When does the logarithmic well first bind in two dimensions, |m| = 1? Pointwise and averaged bounds

Take H = −∇² − g v(r) (ħ = 1, mass ½) in the continuum in two dimensions, with v(r) = −ln r for r < 1 and v = 0 beyond. Bound states with |m| = 1 appear at g = g₁, g₂, …. Write the radial function at zero energy as r f, and bound g₁ by iterating from f₀ = 1. Compare the start 1 − 2r/3, and the case of |m| = 2.

Bounds are rounded outwards (lower ones down, upper ones up), and Temple's parameter ρ is rounded down. Errors and gaps come from the printed numbers.

Let h = Gf be the bounded solution of −h″ − 3h′/r = v f on r ≤ 1 with h′(1) = −2h(1), which joins on to the radial function 1/r outside. G has a positive kernel and eigenvalues 1/gⱼ, so g₁ lies between the extremes of f/Gf for any positive f (Collatz–Wielandt). Put fₙ₊₁ = Gfₙ.

v f₀ = −ln(r)
f₁ = 1/8 − 3r²/32 + r² ln(r)/8
f₀/f₁ has its minimum 1/(1/8) = 8 at r = 0, and has its maximum 1/(1/32) = 32 at r = 1.
v f₁ = −ln(r)/8 + 3r² ln(r)/32 − r² ln²(r)/8
f₂ = 11/1024 − 3r²/256 + r² ln(r)/64 + 83r⁴/27648 − 19r⁴ ln(r)/2304 + r⁴ ln²(r)/192
f₁/f₂ has its minimum (1/8)/(11/1024) = 128/11 ≈ 11.636 at r = 0, and has its maximum (1/32)/(7/3456) = 108/7 ≈ 15.429 at r = 1.
v f₂ = −11 ln(r)/1024 + 3r² ln(r)/256 − r² ln²(r)/64 − 83r⁴ ln(r)/27648 + 19r⁴ ln²(r)/2304 − r⁴ ln³(r)/192
f₃ = 547/663552 − 33r²/32768 + 11r² ln(r)/8192 + 83r⁴/221184 − 19r⁴ ln(r)/18432 + r⁴ ln²(r)/1536 − 1031r⁶/21233664 + 181r⁶ ln(r)/884736 − 59r⁶ ln²(r)/221184 + r⁶ ln³(r)/9216
f₂/f₃ has its minimum (11/1024)/(547/663552) = 7128/547 ≈ 13.031 at r = 0, and has its maximum (7/3456)/(1019/7077888) = 14336/1019 ≈ 14.069 at r = 1. Then f₄ is found in the same way, but not written out.

G is symmetric, so aᵢ₊ⱼ = ∫₀¹ r³ v fᵢ fⱼ dr depends only on i + j, and each aₖ/aₖ₊₁ is a Rayleigh quotient above g₁.
a₀ = 1/16 = 0.0625
a₁ = 1/128 − 1/384 − 1/864 = 7/1728 ≈ 0.004050926, a₀/a₁ = 108/7 ≈ 15.42857
a₂ = 11/16384 − 1/3072 − 1/6912 + 83/1769472 + 19/589824 + 1/131072 = 1019/3538944 ≈ 0.0002879390, a₁/a₂ = 14336/1019 ≈ 14.06869
a₃ ≈ 0.000020877256, a₂/a₃ = 12737500/923543 ≈ 13.79199
a₄ ≈ 1.5212165×10⁻⁶, a₃/a₄ ≈ 13.72405

Temple's inequality needs a number ρ ≤ g₂. Here Tr G = ∫₀¹ r v dr/2 = 1/8 = 0.125, so g₁ ≤ a₁/a₂ ≤ 14.07 gives g₂ ≥ 1/(1/8 − 1/14.07) ≥ 18.5. With ρ = 18.5, g₁ ≥ (ρaₖ₊₁ − aₖ)/(ρaₖ₊₂ − aₖ₊₁) if the numerator is positive, and k = 0 gives about 0.0124421/0.00127595. The row for fₙ gives the extremes of fₙ₋₁/fₙ, and then Temple's lower and Rayleigh's upper bound from the unrounded moments up to a₂ₙ, each pair with its relative gap.

iterate | least ratio | greatest | gap/g₁ | Temple | Rayleigh | gap/g₁
f₁ | 8.0 | 32.0 | 175% | 9.7 | 14.07 | 32%
f₂ | 11.6 | 15.5 | 28% | 13.52 | 13.725 | 1.5%
f₃ | 13.03 | 14.07 | 7.6% | 13.687 | 13.7015 | 0.11%
f₄ | 13.49 | 13.792 | 2.2% | 13.69880 | 13.69982 | 0.0074%

A validated node count gives 13.699680 < g₁ < 13.699681, and g₂ ≈ 49.98. Measured from the middle of that interval, the last step divided the least ratio's error by 3.2 and Rayleigh's by 13. Knowing g₂ ≥ 49.9 would raise Temple's bound at f₂ to 13.6982, and cut its error from 1.3% to 0.011%.

Starting instead from f₀ = 1 − 2r/3:
v f₀ = −ln(r) + 2r ln(r)/3
f₁ = 19/216 − 3r²/32 + r² ln(r)/8 + 16r³/675 − 2r³ ln(r)/45
f₀/f₁ has an interior minimum just above 11 at r ≈ 0.099, and has its maximum (1/3)/(43/2400) = 800/43 ≈ 18.605 at r = 1.
v f₁ = −19 ln(r)/216 + 3r² ln(r)/32 − r² ln²(r)/8 − 16r³ ln(r)/675 + 2r³ ln²(r)/45
f₂ = 4443/640000 − 19r²/2304 + 19r² ln(r)/1728 + 83r⁴/27648 − 19r⁴ ln(r)/2304 + r⁴ ln²(r)/192 − 884r⁵/1929375 + 256r⁵ ln(r)/165375 − 2r⁵ ln²(r)/1575
f₁/f₂ has its minimum (19/216)/(4443/640000) = 1520000/119961 ≈ 12.671 at r = 0, and has its maximum (43/2400)/(36733/29635200) = 530964/36733 ≈ 14.455 at r = 1.
a₀ = 1/16 − 4/75 + 1/81 = 697/32400 ≈ 0.02151235
a₁ = 19/3456 − 19/8100 − 1/384 − 1/864 + 19/10800 + 23/30870 − 1/4050 − 1/8640 = 11351/7408800 ≈ 0.001532097, a₀/a₁ = 478142/34053 ≈ 14.04111
a₂ ≈ 0.0001111668, a₁/a₂ ≈ 13.78197
So a₁/a₂ gives g₁ ≤ 13.782, an error of 0.60% instead of 2.7%, and f₁/f₂ lies between 12.6 and 14.46, a gap of 14% instead of 28%.

For |m| = 2, the radial function is r²f, −h″ − 5h′/r = v f with h′(1) = −4h(1), and aᵢ₊ⱼ = ∫₀¹ r⁵ v fᵢ fⱼ dr. From f₀ = 1:
v f₀ = −ln(r)
f₁ = 1/16 − r²/18 + r² ln(r)/12
f₀/f₁ has its minimum 1/(1/16) = 16 at r = 0, and has its maximum 1/(1/144) = 144 at r = 1.
v f₁ = −ln(r)/16 + r² ln(r)/18 − r² ln²(r)/12
f₂ = 11/4608 − r²/288 + r² ln(r)/192 + 5r⁴/4096 − 17r⁴ ln(r)/4608 + r⁴ ln²(r)/384
f₁/f₂ has its minimum (1/16)/(11/4608) = 288/11 ≈ 26.182 at r = 0, and has its maximum (1/144)/(5/36864) = 256/5 = 51.2 at r = 1.
a₀ = 1/36 ≈ 0.02777778
a₁ = 1/576 − 1/1152 − 1/3072 = 5/9216 ≈ 0.0005425347, a₀/a₁ = 256/5 = 51.2
a₂ = 11/165888 − 1/18432 − 1/49152 + 1/81920 + 17/2304000 + 1/640000 = 5333/414720000 ≈ 0.00001285928, a₁/a₂ = 225000/5333 ≈ 42.19014
a₃ = 28991/89579520000 ≈ 3.236342×10⁻⁷, a₂/a₃ = 1151928/28991 ≈ 39.73399
a₄ ≈ 8.324262×10⁻⁹, a₃/a₄ ≈ 38.87843
Tr G² = 1/1152 ≈ 0.00086806 and g₁ ≤ a₁/a₂ ≤ 42.2 allow ρ = 57.1. Temple's quotient at f₂ is about (5.62024×10⁻⁶)/(1.51681×10⁻⁷), so the moments give 37.0 ≤ g₁ ≤ 38.88, while f₁/f₂ lies between 26.1 and 51.2. These gaps are 4.9% and 66% of the node count's g₁ ≈ 38.32.